Sturm sequences for seven atoms in a Kerr cavity with six excitations

A boson a and a spin 7/2 have H = Ua†²a² + δa†a + g(a†S⁻ + aS⁺), with a†a + Sᶻ = 5/2. Enclose the two lowest levels E₀ and E₁ for
  (a) U = 3, δ = 4, g = 1
  (b) U = 3, δ = −6, g = 1
  (c) U = 1, δ = 8, g = 2
  (d) U = 3, δ = −3, g = 2

Bounds are rounded outwards (lower ones down, upper ones up), and square roots are rounded up. Percentages come from the rounded numbers as printed, and are rounded up.

(a) In the states with k photons, for k = 0 to 6, H is tridiagonal, and the squared element from k to k + 1 is cₖ = g²(k + 1)(6 − k)(k + 2). The diagonal is d = (0, 4, 14, 30, 52, 80, 114), and c = (12, 30, 48, 60, 60, 42). With √c ≤ (3.5, 5.5, 7, 7.8, 7.8, 6.5), Gershgorin gives E₀ ≥ −5. Gaussian elimination writes H − E as a sum of squares, weighted by the pivots q₀ = d₀ − E and qₖ₊₁ = dₖ₊₁ − E − cₖ/qₖ. By Sylvester's law of inertia, as many are negative as there are levels below E. They are exact fractions, shown rounded:
E | pivots (rounded) | levels below E
−2.7 | 2.70, 2.26, 3.40, 18.58, 51.47, 81.53, 116.18 | 0
−2.6 | 2.60, 1.98, 1.48, 0.25, −186.46, 82.92, 116.09 | 1
3.6 | −3.60, 3.73, 2.36, 6.10, 38.56, 74.84, 109.84 | 1
3.7 | −3.70, 3.54, 1.83, 0.12, −468.93, 76.43, 109.75 | 2
So −2.7 < E₀ < −2.6 and 3.6 < E₁ < 3.7. E₁ − E₀ is 6.3 to within 1.6%.

(b) The diagonal is d = (0, −6, −6, 0, 12, 30, 54), and c = (12, 30, 48, 60, 60, 42). With √c ≤ (3.5, 5.5, 7, 7.8, 7.8, 6.5), Gershgorin gives E₀ ≥ −18.5.
E | pivots (rounded) | levels below E
−14.2 | 14.20, 7.35, 4.12, 2.55, 2.69, 21.94, 66.29 | 0
−14.1 | 14.10, 7.25, 3.96, 1.98, −4.15, 58.55, 67.38 | 1
−6.3 | 6.30, −1.60, 18.99, 3.77, 2.40, 11.27, 56.57 | 1
−6.2 | 6.20, −1.74, 17.49, 3.45, 0.83, −35.76, 61.37 | 2
So −14.2 < E₀ < −14.1 and −6.3 < E₁ < −6.2. E₁ − E₀ is 7.9 to within 1.3%.

(c) The diagonal is d = (0, 8, 18, 30, 44, 60, 78), and c = (48, 120, 192, 240, 240, 168). With √c ≤ (7, 11, 13.9, 15.5, 15.5, 13), Gershgorin gives E₀ ≥ −10.
E | pivots (rounded) | levels below E
−6.3 | 6.30, 6.68, 6.34, 6.01, 10.36, 43.13, 80.40 | 0
−6.2 | 6.20, 6.46, 5.62, 2.03, −68.16, 69.72, 81.79 | 1
2.9 | −2.90, 21.65, 9.56, 7.01, 6.87, 22.17, 67.52 | 1
3 | −3.00, 21.00, 9.29, 6.32, 3.04, −21.85, 82.69 | 2
So −6.3 < E₀ < −6.2 and 2.9 < E₁ < 3. E₁ − E₀ is 9.2 to within 1.1%.

(d) The diagonal is d = (0, −3, 0, 9, 24, 45, 72), and c = (48, 120, 192, 240, 240, 168). With √c ≤ (7, 11, 13.9, 15.5, 15.5, 13), Gershgorin gives E₀ ≥ −24.9.
E | pivots (rounded) | levels below E
−18.5 | 18.50, 12.91, 9.20, 6.63, 6.32, 25.54, 83.92 | 0
−18.4 | 18.40, 12.79, 9.02, 6.11, 3.12, −13.40, 102.93 | 1
−6.3 | 6.30, −4.32, 34.08, 9.67, 5.47, 7.45, 55.74 | 1
−6.2 | 6.20, −4.54, 32.62, 9.31, 4.43, −2.94, 135.28 | 2
So −18.5 < E₀ < −18.4 and −6.3 < E₁ < −6.2. E₁ − E₀ is 12.2 to within 0.9%.